Extended Bose–Hubbard model on the chain of linked triangles at filling 1/2

Each site of the infinite chain of linked triangles (each triangle has a base AA and a tip B, and a link joins each base to the next) holds any number of bosons, n = b†b. An A site (2/3 of all) has 1 tip bond, 1 base bond and 1 link bond, and a B site has 2 tip bonds.
H = −Σ_tip K_ij − 3 Σ_base K_ij − 0.1 Σ_link K_ij + Σ_tip n_i n_j + 3 Σ_base n_i n_j + 0.1 Σ_link n_i n_j + Σ u_i, with K_ij = b_i†b_j + h.c. and u = 5n(n − 1).
Bound e, the lowest energy per site at mean density ⟨n⟩ = 1/2.

Bounds and percentage ranges are rounded outwards (lower ends down, upper ends up). Gaps and other percentages come from the printed numbers.

Anderson's bound writes H as a sum of overlapping cluster Hamiltonians h, each at least its lowest level. Single bonds need no chemical potential here. Each h conserves N = Σ n, so small N can be diagonalized (levels at or near the minimum are rounded down, to certified floors). For the tail of large N, h is bounded by a sum of one-site floors, since ±K_ij ≤ n_i + n_j, and n_i n_j ≥ 0.
A tip bond, from A to B, has h = −K₁₂ + n₁n₂ + (10/41)u₁ + ½u₂. On |0, 2⟩, |1, 1⟩, |2, 0⟩ it is [5, −√2, 0; −√2, 1, −√2; 0, −√2, 100/41]. For N = 0…2 the lowest levels are 0, −1.00001, −0.1579. For whole n the floor is (50/41)n² − (91/41)n ≥ 2n − 146/41 on A and 2.5n² − 3.5n ≥ 2n − 3 on B, so h ≥ 2N − 269/41, which is at least −0.56098 from N = 3 on.
A base bond has h = −3K₁₂ + 3n₁n₂ + (30/41)(u₁ + u₂). On |1, 1⟩, |2, 0⟩ (symmetrized) it is [3, −6; −6, 300/41]. For N = 0…2 the lowest levels are 0, −3.00001, −1.2179. For whole n the floor is (150/41)n² − (273/41)n ≥ 5n − 356/41 on each end, so h ≥ 5N − 712/41, which is at least −2.36586 from N = 3 on.
A link bond has 1/30 times the h of a base bond.
So e ≥ 2/3 × (−1.00001) + 1/3 × (−3.00001) + 1/3 × (−0.10001) ≥ −1.7001.

For the star of bonds around an A site, let h be 0.7u − 0.06n at the centre, plus 0.5u − 0.03n − K + n n_centre for its tip neighbour, plus 0.29u + 0.04n − 1.5K + 1.5n n_centre for its base neighbour, plus 0.01u − 0.04n − 0.05K + 0.05n n_centre for its link neighbour. For N = 0…5 the lowest levels are 0, −1.825, −1.87273, −1.8716, −1.7829, −1.5968, and none is below −1.3121 from there to N = 12. For whole n the floor is 3.5n² − 6.11n ≥ 0.9n − 3.51 on the centre, 2.5n² − 3.53n ≥ 0.9n − 1.93 on one tip, 1.45n² − 2.91n ≥ 0.9n − 2.36 on one tip and 0.05n² − 0.14n ≥ 0.9n − 5.4 on one tip, so h ≥ 0.9N − 13.2, which is at least −1.5 from N = 13 on. The stars add up to H with u replaced by u − 0.06n, so e ≥ 0.03 + 2/3 × (−1.87273) ≥ −1.2185.

Trial states bound e from above. The best Gutzwiller product of one-site states that was found has probabilities P(0), P(1), … ≈ 0.531, 0.441, 0.028, <0.001, … with |⟨b⟩| = 0.65 on A, and 0.508, 0.480, 0.012, <0.001, … with |⟨b⟩| = 0.60 on B. From its unrounded amplitudes, on-site energy 0.2343, neighbours' interaction 0.4239 and hopping −1.38309 give e ≤ −0.7248. Products of clusters of 2 and 1 sites, holding all the base bonds, give −1.0238. Matrix-product states of bond dimension 2, 4, 8 and 12 give −1.1428, −1.1820, −1.1821 and −1.1822.

In the table, a cluster's bonds first have equal weights within a class, each with its share of its ends. Then each u, n, K_ij and n_i n_j gets its own weight. The chemical potential is optimized for every entry. Sectors up to the listed N (lower for a row's smaller clusters) are certified one by one, on symmetric states, which hold the lowest level by Perron–Frobenius. A double star is a bond and every bond that touches it. A star's rim is the bonds among its tips. 'With all neighbours' adds every adjacent site, and all bonds among them. A ball of radius 2 has the sites within two steps of one, and their bonds. An asterisk means that the tail's floor is reached, so a higher N could do better. Gaps from the reweighted bounds to −1.1822 are relative to T = 1.57, the size of the hopping energy in the matrix-product state.
clusters | sites | N ≤ | states in the largest sector | e ≥ (equal) | e ≥ (reweighted) | gap | seconds
bonds | 2, 2, 2 | 24 | 25 | −1.7001 | −1.7001 | 33% | 0.3
triangles + link bonds | 3, 2 | 10 | 36 | −1.2175 | −1.2154* | 2.1% | 0.3
stars | 4, 3 | 12 | 455 | −1.3239 | −1.2185* | 2.3% | 2
stars with their rims | 4, 3 | 12 | 455 | −1.2004 | −1.1980* | 1.0% | 2
triangles with all neighbours | 5 | 15 | 1956 | −1.4095* | −1.1931* | 0.69% | 2
double stars | 4, 5, 6 | 18 | 16852 | −1.2106* | −1.1908* | 0.55% | 10
bonds with all neighbours | 4, 5, 6 | 18 | 16852 | −1.1951 | −1.1898 | 0.48% | 10
balls of radius 2 | 7, 5 | 15 | 54264 | −1.5264* | −1.1876* | 0.34% | 100

For the balls of radius 2, leaving the weights of n, of u or of the bonds unoptimized gives −1.1877, −1.2484 or −1.1916. With all weights free, also making equivalent sites agree on every P(n) up to n = 4 gives −1.1868. Thus −1.1868 ≤ e ≤ −1.1822, and the Gutzwiller bound is too high by 29% to 30% of T.

With the hopping scaled by s, using reweighted triangles with all neighbours:
s | e ≥ | Gutzwiller e ≤ | its largest |⟨b⟩|
1/4 | −0.1193 | 0.1064 | 0.52
1/2 | −0.4467 | −0.1080 | 0.56
3/4 | −0.8064 (limited by the tail) | −0.3952 | 0.61
5/4 | −1.5968 | −1.0833 | 0.67
3/2 | −2.0143 | −1.4622 | 0.69
2 | −2.8729 | −2.2600 | 0.72
As e is concave in s, the true hopping energy at s = 1 is at least (−1.5968 + 1.1822)/0.25 = −1.6584 and at most (−1.1822 + 0.8064)/0.25 = −1.5032.